A particle in a wavy disc with the harmonics 1, 3 and 6

A hard wall follows (1.5ρ cos t, ρ sin t), with ρ = 1 + 0.3 cos t − 0.05 cos 3t − 0.05 cos 6t. Bound the lowest eigenvalue λ of the continuum −∇² inside.

Bounds, including those on the sums u and v, are rounded outwards (lower ones down, upper ones up). Percentages come from the printed bounds.

The area is 1.57125π, so Faber–Krahn gives λ ≥ 3.680. In polar coordinates, these two sums solve −∇²ψ = k²ψ exactly, for k = 1.94 and 2.02:

u = J₀(1.94r) + 0.65 J₁(1.94r) cos θ + 0.75 J₂(1.94r) cos 2θ − 0.31 J₃(1.94r) cos 3θ + 2.1 J₄(1.94r) cos 4θ − 3.5 J₅(1.94r) cos 5θ − 1.5 J₆(1.94r) cos 6θ
v = J₀(2.02r) + 0.88 J₁(2.02r) cos θ + 0.62 J₂(2.02r) cos 2θ − 0.03 J₃(2.02r) cos 3θ + 1.6 J₄(2.02r) cos 4θ − 2.9 J₅(2.02r) cos 5θ − 1.2 J₆(2.02r) cos 6θ

Along the part of the wall that symmetry doesn't repeat, with each term rounded to three decimals and left out if that gives zero:

t | r, θ | u on the wall | v on the wall
0° | 1.800, 0.0° | −0.379 + 0.091 + 0.345 − 0.120 + 0.427 − 0.279 − 0.038 = 0.047 | −0.395 + 0.071 + 0.272 − 0.012 + 0.361 − 0.270 − 0.037 = −0.010
15° | 1.846, 10.1° | −0.390 + 0.066 + 0.315 − 0.106 + 0.346 − 0.195 − 0.021 = 0.015 | −0.401 + 0.036 + 0.246 − 0.011 + 0.292 − 0.188 − 0.020 = −0.046
30° | 1.823, 21.1° | −0.385 + 0.074 + 0.253 − 0.055 + 0.045 + 0.077 + 0.024 = 0.033 | −0.398 + 0.050 + 0.198 − 0.006 + 0.038 + 0.075 + 0.023 = −0.020
45° | 1.590, 33.7° | −0.288 + 0.166 + 0.140 + 0.019 − 0.212 + 0.166 + 0.018 = 0.009 | −0.323 + 0.188 + 0.115 + 0.002 − 0.182 + 0.162 + 0.018 = −0.020
60° | 1.317, 49.1° | −0.076 + 0.205 − 0.049 + 0.059 − 0.160 + 0.031 − 0.003 = 0.007 | −0.125 + 0.261 − 0.041 + 0.006 − 0.139 + 0.031 − 0.003 = −0.010
75° | 1.159, 68.1° | 0.084 + 0.133 − 0.219 + 0.048 + 0.005 − 0.040 − 0.002 = 0.009 | 0.034 + 0.175 − 0.188 + 0.005 + 0.004 − 0.040 − 0.002 = −0.012
90° | 1.050, 90.0° | 0.203 − 0.271 + 0.076 + 0.002 = 0.010 | 0.155 − 0.235 + 0.067 + 0.002 = −0.011
105° | 0.923, 111.9° | 0.345 − 0.141 − 0.165 − 0.028 + 0.002 + 0.014 − 0.001 = 0.026 | 0.302 − 0.191 − 0.144 − 0.003 + 0.002 + 0.014 − 0.001 = −0.021
120° | 0.859, 130.9° | 0.417 − 0.245 − 0.029 − 0.021 − 0.035 − 0.004 = 0.083 | 0.377 − 0.334 − 0.026 − 0.002 − 0.031 − 0.004 = −0.020
135° | 0.959, 146.3° | 0.305 − 0.315 + 0.093 − 0.006 − 0.039 − 0.017 + 0.001 = 0.022 | 0.260 − 0.425 + 0.081 − 0.001 − 0.034 − 0.017 + 0.001 = −0.135
150° | 1.100, 158.9° | 0.147 − 0.342 + 0.212 + 0.021 + 0.009 − 0.009 + 0.002 = 0.040 | 0.098 − 0.454 + 0.184 + 0.002 + 0.008 − 0.009 + 0.002 = −0.169
165° | 1.097, 169.9° | 0.150 − 0.362 + 0.268 + 0.040 + 0.068 + 0.021 − 0.001 = 0.184 | 0.101 − 0.480 + 0.232 + 0.004 + 0.060 + 0.021 − 0.001 = −0.063
180° | 1.050, 180.0° | 0.203 − 0.373 + 0.271 + 0.042 + 0.076 + 0.027 − 0.002 = 0.244 | 0.155 − 0.498 + 0.235 + 0.004 + 0.067 + 0.027 − 0.002 = −0.012

A fine grid with a bound on the second derivative proves u ≥ 0.0026 and v ≤ −0.0082 on the whole wall. As v(0) = 1, a nodal domain of v lies inside, so λ ≤ 2.02² = 4.0804. If u were negative somewhere inside, that nodal domain would have the level 1.94², and so by Faber–Krahn an area of at least 1.536π. For r ≤ 0.2, |Jₘ(x)| ≤ (x/2)ᵐ/m! gives u ≥ J₀(0.388) − 0.141 > 0. The remaining area 1.53125π is too small. So u is positive, and by Barta λ ≥ 1.94² = 3.7636. Linear programs for the coefficients, which must leave a margin for the gaps in the grid, give:

highest order | lower | upper | gap/upper | time
0 | 1.67 | none found | – | 0.2 s
1 | 2.46 | 5.30 | 54% | 0.4 s
2 | 3.49 | 4.39 | 21% | 0.5 s
4 | 3.54 | 4.31 | 18% | 0.7 s
7 | 3.80 | 4.03 | 5.7% | 0.8 s
11 | 3.889 | 3.972 | 2.1% | 1.3 s
17 | 3.896 | 3.964 | 1.7% | 2.0 s

The best lower bound, 3.896, beats Faber–Krahn by 5.9%.